Certified bond orders and spin correlations of butalene in the Hubbard model

The molecule is C₆H₄, with the SMILES C1=CC2=C1C=C2. Its six carbons, numbered in that order, have one π orbital each, and the seven bonds are 1–2–3–4–5–6, 1–4 and 3–6. The Hamiltonian is H = −t Σ hᵢⱼ + U Σ nᵢ↑nᵢ↓, where hᵢⱼ = Σσ (c†ᵢσ cⱼσ + h.c.) hops along a bond. Here t = 1 and U = 1, so energies are in units of t.

Consider the lowest state of this finite lattice model with six π electrons and total spin S = Sᶻ = 0, or the equal mixture if there are several. We bound its expectation values of nine local operators X, such as h₁₄, n₁↑n₁↓ and S₁·S₄. A bond's order is ⟨hᵢⱼ⟩/2.

Bounds are rounded outwards (lower ones down, upper ones up). Ratios and percentages come from the printed numbers.

The Hückel levels are ±2.414, ±1 and ±0.414, so six free electrons close a shell below a gap of 0.828. Atom by atom, the frontier orbitals are (0.35, −0.35, −0.50, 0.50, 0.35, −0.35) at −0.414 and (0.35, 0.35, −0.50, −0.50, 0.35, 0.35) at 0.414. A Lanczos vector of spin 0 over 400 determinants shows that the lowest singlet has ⟨H⟩ ≤ −6.2817, against −6.1568 for the best determinant found, a correlation energy of 0.1249. So that singlet's ⟨X⟩ lies between the least and greatest values over all moments that obey its ceiling on ⟨H⟩, make ⟨A†B⟩ a positive semidefinite matrix, and have ⟨A†Z⟩ = 0 for Z = Σnᵢ − 6 and the total Sᶻ and S⁺. They are also invariant under spin rotations, particle–hole conjugation and the four permutations of the atoms that preserve H. A and B run over 1, cᵢσ, nᵢ, nᵢ↑nᵢ↓, cᵢ↑cᵢ↓ and the spins Sᵢ and the families below, together with adjoints, spin-rotated images and i ↔ j.

level | added | moments | ⟨H⟩ ≥ | room under the ceiling | room/correlation energy | seconds for all X
1 | nᵢ↓cᵢ↑ on the 6 atoms | 37 | −6.3835 | 0.1018 | 82% | 1.0
2 | Sᶻᵢcⱼ↑ + S⁻ᵢcⱼ↓ on the 7 bonds; Sᶻᵢcₖ↑ + S⁻ᵢcₖ↓ on the 6 pairs i, k two bonds apart | 96 | −6.3006 | 0.0189 | 15% | 1.3
3 | c†c and cc on all 15 pairs (the D, Q and G conditions); nᵢcⱼ↑ on the 7 bonds; c†ⱼ↓cᵢ↑cᵢ↓ on the 7 bonds; the spin-½ parts of c†cc, one factor per atom, on the 10 connected triples | 373 | −6.2821 | 0.0004 | 0.32% | 11
4 | stationarity conditions, ⟨[H, A†B]⟩ = 0, true of any eigenstate, for A and B of the form cᵢ↑ or nᵢ↓cᵢ↑ | 373 | −6.2821 | 0.0004 | 0.32% | 9.6

Each end of each interval on ⟨X⟩ has its own verified certificate.

X | free electrons | level 1 | level 2 | level 3 | level 4 | symmetry-averaged trial state
h₁₂ | 1.000 | [0.80, 1.28] | [0.909, 1.088] | [0.9814, 1.0048] | [0.9900, 0.9965] | 0.9930
h₁₄ | 1.414 | [1.08, 1.42] | [1.305, 1.399] | [1.3710, 1.3813] | [1.3726, 1.3797] | 1.3766
h₃₄ | 0.000 | [−0.29, 0.60] | [−0.12, 0.24] | [0.0169, 0.0614] | [0.0349, 0.0440] | 0.0389
h₁₄ − h₃₄ | 1.414 | [0.53, 1.64] | [1.09, 1.49] | [1.3130, 1.3612] | [1.3287, 1.3447] | 1.3377
n₁↑n₁↓ | 0.250 | [0.131, 0.236] | [0.182, 0.222] | [0.2055, 0.2104] | [0.2073, 0.2087] | 0.2081
n₃↑n₃↓ | 0.250 | [0.108, 0.255] | [0.180, 0.227] | [0.2054, 0.2114] | [0.2073, 0.2096] | 0.2086
S₁·S₃ | 0.000 | [−0.55, 0.55] | [0.001, 0.053] | [0.0214, 0.0273] | [0.0216, 0.0271] | 0.0243
S₁·S₄ | −0.187 | [−0.55, 0.55] | [−0.261, −0.214] | [−0.2352, −0.2297] | [−0.2340, −0.2308] | −0.2323
S₃·S₄ | 0.000 | [−0.59, 0.59] | [−0.085, 0.022] | [−0.0270, −0.0156] | [−0.0269, −0.0156] | −0.0211

Level 1 proves that bond 1–4 has a higher order than 3–4 and that the interaction lowers ⟨n₁↑n₁↓⟩. Level 2 proves that the interaction lowers ⟨S₁·S₄⟩, that the spins on atoms 1 and 3 are ferromagnetically correlated and that the interaction lowers ⟨n₃↑n₃↓⟩. Subtracting level 4's intervals of h₁₄ and h₃₄ would give [1.3286, 1.3448], about the same as bounding the difference itself.

A worse trial state raises the ceiling. At level 3 the interval for h₃₄ then grows like this:

ceiling raised by | room | interval | width/√room
0 | 0.0004 | [0.0169, 0.0614] | 2.2
0.0003 | 0.0007 | [0.0083, 0.0700] | 2.3
0.001 | 0.0014 | [−0.0057, 0.0841] | 2.4
0.005 | 0.0054 | [−0.0506, 0.1294] | 2.4

From the first row to the third, the width goes as the room to the power 0.56.